BN¹¹⁺ at a bond length of 1.5, 5fδ state: a lower bound for an excited state, by cutting at its nodes

An electron moves around two fixed nuclei on the z axis: A, of charge 7, at z = −0.75, and B, of charge 5, at z = 0.75. Its distances are a from A and b from B. In atomic units, without the constant Coulomb energy between A and B,
  H = −∇²/2 + V, with V = −7/a − 5/b.
Use the prolate spheroidal coordinates λ = 2(a + b)/3 and μ = 2(a − b)/3, and let p = λ² − μ², so that λ ≥ 1, −1 ≤ μ ≤ 1 and V = 8μ/(3p) − 16λ/p. The eigenfunctions with angular momentum 2 about the axis can be taken to be (x + iy)² times a function of λ times a function of μ. E is the energy of the one with one node in λ and one node in μ, named here by its united-atom limit. Numerically, E ≈ −2.74836 (computed). The task is to prove E ≥ −2.75 without a basis set.

With the factor (x + iy)² taken out, 1.125p(H + 2.75) acts as the sum of
  L = −(λ² − 1)∂²/∂λ² − 6λ∂/∂λ + 3.09375λ² − 18λ and
  M = −(1 − μ²)∂²/∂μ² + 6μ∂/∂μ + 3μ − 3.09375μ².
Let F be L's eigenvalue with one node, and G be M's with one node. If −2.75 is replaced by a higher energy, F + G falls, because p > 0, and it vanishes at E. So the claim is that F + G ≥ 0. Numerically F ≈ −4.9653 and G ≈ 4.9800, so the two lower bounds can afford to lose 0.0147 between them.

To bound an eigenvalue with n nodes, cut the range at any n points. Vanishing there is n conditions, so by the min–max principle the eigenvalue is at least the lowest of the pieces' own lowest eigenvalues, for functions that vanish at the cuts. Nothing is lost if the cuts are at the true nodes. By Barta's inequality, a piece's lowest eigenvalue is at least the infimum of w = Lφ/φ, or Mφ/φ, for any smooth φ that is positive inside it. Take φ to be exp(−S) times a factor that vanishes at the cuts, with separate coefficients in S on each piece. Each round works on one variable, and first tries moving its cuts, if any are free to move. If there are none, or that wins back too little of the loss, it adds a term instead. The terms to try are drawn at random from a short list. They are judged by the total over the pieces, since moving the cuts can share out a gain. Optimized values are only computed. The losses come from the printed numbers, as does the final percentage, which is rounded up.

A hydrogen-like 5f orbital with this energy has its radial node at r ≈ 1.71. At that distance from the axis in the midplane, λ = √(1 + 16r²/9), so first cut at λ = 2.5.
On 1 ≤ λ ≤ 2.5, with φ = (2.5 − λ) exp(−αλ),
  w = −α²(λ² − 1) + (6α − 18)λ + 3.09375λ² − 2α(λ² − 1)/(2.5 − λ) + 6λ/(2.5 − λ).
The best choice is α ≈ 1.28, for which inf w ≈ −5.01.
On λ ≥ 2.5, with φ = (λ − 2.5) exp(−αλ),
  w = −α²(λ² − 1) + (6α − 18)λ + 3.09375λ² + 2α(λ² − 1)/(λ − 2.5) − 6λ/(λ − 2.5).
The best choice is α ≈ 1.51, for which inf w ≈ −6.27.

First cut μ at the node of the united atom's spherical harmonic, μ = 0.
On −1 ≤ μ ≤ 0, with φ = −μ exp(−αμ),
  w = 2α(1 − μ²)/μ + 6 − α²(1 − μ²) + (3 − 6α)μ − 3.09375μ².
The best choice is α ≈ 0.000, for which inf w ≈ −0.09.
On 0 ≤ μ ≤ 1, with φ = μ exp(−αμ),
  w = 2α(1 − μ²)/μ + 6 − α²(1 − μ²) + (3 − 6α)μ − 3.09375μ².
The best choice is α ≈ 0.000, for which inf w ≈ 5.9.

Round 1. The bounds lose 1.3 on F and 5.1 on G, so work on G. The lowest piece is −1 ≤ μ ≤ 0. A piece's level rises as it shrinks, so adjust the cut numerically, towards equal bounds. Rounded, the new cut is at μ = −0.12, and inf w on the pieces is 2.92 and 3.07.

Round 2. The bounds lose 1.3 on F and 2.1 on G, so work on G. An attempt to move the cut gains little. The piece whose bound is furthest below its own computed level is −0.12 ≤ μ ≤ 1, where the best S is about 0.366μ, for which w is 6.0, 5.9, 5.5, 4.6 and 3.6 at μ = −0.1, 0.2, 0.4, 0.7 and 0.9. Try another term in S:
  term | inf w on each piece
  μ³ | 4.54, 4.93
  ln(2 − μ) | 4.68, 5.11
  1/(2 − μ) | 4.65, 5.05
  μ² | 4.67, 5.18
Keep μ², which has the highest total, so that S = αμ + βμ².

Round 3. The bounds lose 1.3 on F and 0.31 on G, so work on F. The lowest piece is λ ≥ 2.5. A piece's level rises as it shrinks, so adjust the cut numerically, towards equal bounds. Rounded, the new cut is at λ = 2.57, and inf w on the pieces is −5.62 and −5.56.

Round 4. The bounds lose 0.65 on F and 0.31 on G, so work on F. An attempt to move the cut gains little. The piece whose bound is furthest below its own computed level is λ ≥ 2.57, where the best S is about 1.5λ, for which w is 4.64, −5.01, −4.77, 13.33 and 113.78 at λ = 2.7, 3.4, 4.8, 8.4 and 15.5. Try another term in S:
  term | inf w on each piece
  λ³ | −5.342, −5.565
  ln(λ) | −5.203, −4.698
  1/(1 + λ) | −5.179, −4.775
  1/λ | −5.308, −4.908
On the unbounded piece, λ² or λ³ would send w to −∞, so neither is ever used there, and the last entry in such a row is just the old bound.
Keep ln(λ), which has the highest total, so that S = αλ + β ln(λ).

Round 5. The bounds lose 0.24 on F and 0.31 on G, so work on G. The lowest piece is −1 ≤ μ ≤ −0.12. A piece's level rises as it shrinks, so adjust the cut numerically, towards equal bounds. Rounded, the new cut is at μ = −0.1401, and inf w on the pieces is 4.9730 and 4.9733.

Round 6. The bounds lose 0.24 on F and 0.0070 on G, so work on F. The lowest piece is 1 ≤ λ ≤ 2.57. A piece's level rises as it shrinks, so adjust the cut numerically, towards equal bounds. Rounded, the new cut is at λ = 2.548, and inf w on the pieces is −5.024 and −5.017.

Round 7. The bounds lose 0.059 on F and 0.0070 on G, so work on F. An attempt to move the cut gains little. The piece whose bound is furthest below its own computed level is 1 ≤ λ ≤ 2.548, where the best S is about 1.603λ − 0.602 ln(λ), for which w is −4.967, −4.954, −5.024, −4.928 and −3.794 at λ = 1.1, 1.4, 1.8, 2.1 and 2.4. Try another term in S:
  term | inf w on each piece
  1/λ | −4.9683, −4.9637
  λ² | −4.9815, −5.0170
  1/(1 + λ) | −4.9762, −4.9853
  ln(1 + λ) | −4.9697, −4.9677
Keep 1/λ, which has the highest total, so that S = αλ + β ln(λ) + γ/λ.

The bounds are now about −4.9683 and 4.9730, whose sum is safely positive. So it is enough to prove F ≥ −4.97 and G ≥ 4.97. On each piece, try subsets of the terms, and keep the fewest that leave room for rounding. Round their coefficients one at a time, optimizing the rest again. With these rounded coefficients, each piece's inequality is one for a polynomial on an interval, and is proved by Bernstein subdivision:
  1 ≤ λ ≤ 2.548: φ = (2.548 − λ) exp(−S) with S = 1.731λ − 0.965 ln(λ) − 0.25/λ gives w ≥ −4.97
  λ ≥ 2.548: φ = (λ − 2.548) exp(−S) with S = 1.7565λ − 1.084 ln(λ) − 0.4/λ gives w ≥ −4.97
  −1 ≤ μ ≤ −0.1401: φ = (−0.1401 − μ) exp(−S) with S = 0.385μ − 0.154μ² gives w ≥ 4.97
  −0.1401 ≤ μ ≤ 1: φ = (0.1401 + μ) exp(−S) with S = 0.389μ − 0.178μ² gives w ≥ 4.97
Hence F + G ≥ 0, and E ≥ −2.75, which is within 0.060% of the computed E.